A lower bound worked in full for triazene (H₂NNNH) with its H1–N1–N2–N3 dihedral at 90°, (4e, 3o)

The model geometry is planar Cs, with these bond lengths in Å: N1–N2 1.32; N2–N3 1.24; N1–H1 1.02; N1–H2 1.01; N3–H3 1.04. Angles: N3–N2–N1 120°, H1–N1–N2 122°, H2–N1–N2 117°, H3–N3–N2 112°. Dihedrals: N3–N2–N1–H1 0°, H3–N3–N2–N1 0°. From there the two halves turn rigidly about N1–N2, until the dihedral H1–N1–N2–N3 is 90°. H is the Coulomb Hamiltonian of 4 electrons in the 3 natural orbitals of a singlet CASSCF/def2-SVP solution, with 10 inner orbitals kept full.

Orbitals (main atomic weights):
1: mixed; N3 2s 28%, N2 2s 25%, N2 2p 24%
2: π(N2–N3); N3 2p 50%, N2 2p 49%
3: π*(N2–N3); N3 2p 50%, N2 2p 48%

With E_pq = Σ_σ a†_pσ a_qσ, and leaving out the constant energy of the nuclei and inner orbitals, H = Σ h_pq E_pq + ½ Σ (pq|rs)(E_pq E_rs − δ_qr E_ps). The integrals below, rounded to whole millihartrees (mEh), define this finite model, whose lower bounds say nothing about the continuum. Those not related to them by permutation symmetry are zero.
h₁₁ = −2048, h₂₂ = −1946, h₃₃ = −1669, h₁₂ = 1, h₂₃ = 3
(11|11) = 547, (22|22) = 533, (33|33) = 578, (11|22) = 471, (11|33) = 506, (22|33) = 544
(12|12) = 39, (13|13) = 65, (23|23) = 178
(11|23) = −2, (12|13) = −1, (22|23) = −1, (23|33) = −1

Enclose its lowest singlet energy E by a trial state and a certificate short enough to check.

Energy bounds are rounded outwards (lower ones down, upper ones up), and floors on eigenvalues are rounded down. Gaps come from the printed energies.

The determinant Φ with occupations |220⟩ has E₀ = 2h₁₁ + 2h₂₂ + (11|11) + (22|22) + 4(11|22) − 2(12|12) = −5102. These orthogonal functions have its spin:
E₃₂²Φ/2, with coupling to Φ (23|23) = 178, lies −2h₂₂ + 2h₃₃ − (22|22) + (33|33) − 4(11|22) + 4(11|33) + 2(12|12) − 2(13|13) = 687 above it
E₃₁²Φ/2, with coupling to Φ (13|13) = 65, lies −2h₁₁ + 2h₃₃ − (11|11) + (33|33) − 4(11|22) + 4(22|33) + 2(12|12) − 2(23|23) = 803 above it
On Φ and these, H − E₀ has the lower triangle [0; 178, 687; 65, 39, 803]. The coefficients 1, −0.24, −0.07 give E ≤ −5102 − 49.7237/1.0625 ≤ −5148.79. Full CI, which is numerically exact, gives E ≤ −5148.818, so the correlation energy E₀ − E is 46.818 mEh.

On 4 electrons, H is a sum over pairs of K = (h + h′)/3 + v, where h and h′ act on the pair's two electrons and v is their repulsion. A singlet has on average 3 singlet and 3 triplet pairs. Each costs at least K's lowest eigenvalue for its spin (the D condition). The normalized pair 11 has 2×(−2048)/3 + 547 = −818.3, and 12 has (−2048 − 1946)/3 + 471 ± 39. Here are K's blocks, as rounded lower triangles, each with a floor on its eigenvalues that was proved by exact elimination.
Singlet 11, 12, 13, 22, 23, 33: [−818.3; 0.5, −821.3; 0, −2.0, −668.0; 39.0, 0.5, 0, −764.3; −1.4, 0, 0.3, 0, −483.0; 65.0, 0, 0, 178.0, 0, −534.7] ≥ −861.7
Triplet 12: at least −899.4
Triplet 13, 23: [−798.0; 0.3, −839.0] ≥ −839.1
So E ≥ −3×861.7 − 3×899.4 = −5283.3, a gap of 287% of the correlation energy.

Holes give the Q condition. The full shell has the Fock elements F₁₁ = −2048 + 547 + 2×471 − 39 + 2×506 − 65 = 349, F₂₂ = −1946 + 533 + 2×471 − 39 + 2×544 − 178 = 400, F₃₃ = −1669 + 578 + 2×506 − 65 + 2×544 − 178 = 766, F₁₂ = 1 and F₂₃ = −2, and the energy tr(h + F) = −4148. Its 2 holes have −F for h and the same repulsion, and form one singlet pair.
Singlet 11, 12, 13, 22, 23, 33: [−151.00; −1.41, −239.00; 0, −1.00, −544.00; 39.00, −1.41, 0, −267.00; −1.41, 0, −1.00, 1.41, −444.00; 65.00, 0, 0, 178.00, 1.41, −954.00] ≥ −1000.82
So E ≥ −4148 − 1000.82 = −5148.82, which is exact but for rounding, since any state of one pair is allowed.